4 + 12 unequal charges on the sphere S² with the logarithmic repulsion −ln r

16 classical particles lie on the unit sphere in ℝ³: 4 of kind A with charge q = 1 and 12 of kind B with charge q = 6. A pair at chord distance r has the energy qq′ times −ln r. Enclose the lowest total energy E₀.

Bounds are rounded outwards (lower ones down, upper ones up). Unless stated otherwise, gaps come from the printed bounds.

With t = x·y = 1 − r²/2, two unit charges have f(t) = −½ ln(2 − 2t). The zonal polynomials of S² are P₁ = t, P₂ = (3t² − 1)/2, P₃ = (5t³ − 3t)/2, P₄ = (35t⁴ − 30t² + 3)/8, … By the addition theorem, Σ_ij z_i z_j P_k(t_ij) ≥ 0 for any weights z.

First take z = q. Then any h = Σ c_k P_k ≤ f with c₁, c₂, … ≥ 0 gives E₀ ≥ [5776c₀ − 436h(1)]/2, as Σq = 76 and Σq² = 436. That is the Delsarte–Yudin problem for M = 1444/109 ≈ 13.248 equal particles. If their low multipoles vanished, a particle's partners would have Σ t^j = M⟨t^j⟩ − 1, with the uniform average ⟨t^j⟩, that is −1, 3.4159, −1, 1.6495, −1, 0.8925, … The best h of degree m touches f at the nodes t of their Gauss or Radau rule, with weights w, and proves 218 Σ w f. The table uses the unrounded t and w.
m | t (w) | f(t) | lower bound
1 | −0.082 (12.25) | −0.3858 | −1031
2 | −1 (2.99), 0.215 (9.26) | −0.6931, −0.2257 | −907.2
3 | −0.631 (5.81), 0.414 (6.43) | −0.5910, −0.07910 | −860.0
4 | −1 (1.19), −0.414 (5.74), 0.483 (5.32) | −0.6931, −0.5198, −0.01675 | −849.81
5 | −0.885 (2.1), −0.320 (5.13), 0.499 (5.02) | −0.6634, −0.4855, −0.001377 | −848.38

A single h touches f at the same t for all pairs, whatever their charges. Instead give pairs of the kinds a and b their own h_ab = c_ab + Σ G_k[a, b] P_k ≤ f. If the matrices G_k are positive semidefinite, each multipole term T_k = ½ Σ_ij q_i q_j G_k[a_i, a_j] P_k(t_ij) is nonnegative, and E is a constant plus Σ_pairs qq′(f − h_ab) + Σ T_k. A certificate of degree 4, checked in interval arithmetic, is
h_AA = −0.24033 + 0.6932 P₁ + 0.3262 P₂ + 0.186 P₃ + 0.0959 P₄
h_AB = −0.23074 + 0.659 P₁ + 0.2789 P₂ + 0.1283 P₃ + 0.0459 P₄
h_BB = −0.2387 + 0.6265 P₁ + 0.2385 P₂ + 0.0885 P₃ + 0.022 P₄
The G_k pass an exact positivity test, with determinants 8.8×10⁻⁶, 1.3×10⁻⁵, 1.1×10⁻⁷, 3.0×10⁻⁶. The constant is qq′c_ab for each pair, less ½q² Σ_k G_k[a, a] for each particle:
E₀ ≥ 6 × (−0.24033) + 288 × (−0.23074) + 2376 × (−0.2387) − 2 × 1.3013 − 216 × 0.9755 = −848.3569.

Semidefinite programs give the best certificates. The middle columns are the dual optimum's nearest shell with at least 0.05 partners, as t (partners), and are uncertified.
degree | A around A | A around B | B around B | lower bound | seconds
1 | 0.051 (3) | −0.017 (4) | −0.09 (11) | −1030 | 0.09
2 | 0.402 (3) | 0.308 (2.96) | 0.202 (8.34) | −906.6 | 0.1
4 | 0.778 (3) | 0.638 (1.43) | 0.456 (4.96) | −848.33 | 0.2
5 | 0.862 (3) | 0.685 (1.1) | 0.467 (4.81) | −846.162 | 0.3
6 | 0.886 (1.99) | 0.688 (1.17) | 0.466 (4.79) | −846.062 | 0.3
10 | 0.913 (0.26) | 0.725 (1.18) | 0.465 (4.71) | −845.614 | 0.6
18 | 0.913 (0.21) | 0.725 (1.18) | 0.465 (4.71) | −845.612 | 1.0

The best of 800 numerical descents (point group C2) has its nearest pairs in these ranges (up to four in a row).
pairs | t (partners) | energy of all such pairs
A around A | 0.82 (1), 0.73 (0.5), 0.34 (1), −0.22 (0.5) | 0.620
A around B | 0.76 to 0.72 (1), 0.24 to 0.22 (0.33), 0.13 to 0.06 (0.67), −0.19 to −0.28 (1) | −73.389
B around B | 0.5 to 0.42 (4.5), 0.29 to 0.24 (0.5), −0.36 to −0.53 (4.5), −0.61 to −0.62 (0.5) | −772.494
So −845.612 ≤ E₀ ≤ −845.263. Relative to the correlation energy (the 329.6 saved over random positions), the gap is 0.95% with a single h of degree 5, and with matrices 56% at degree 1, 19% at 2, 0.93% at 4, 0.27% at 5, 0.24% at 6, 0.11% at 10 and 0.11% at 18.

From unrounded values, the last gap comes from f − h on BB pairs (32%), f − h on AB pairs (11%), f − h on AA pairs (11%), T₁₀ (11%) and other terms, each no larger (35% in all). In the degree-18 certificate, the top eigenvectors of G₁, G₂, …, times the charges, weight a B 5.62, 4.89, 3.88, 2.68, 1.41, 0.21, −0.67, −1.25 times as much as an A, against the charge ratio 6.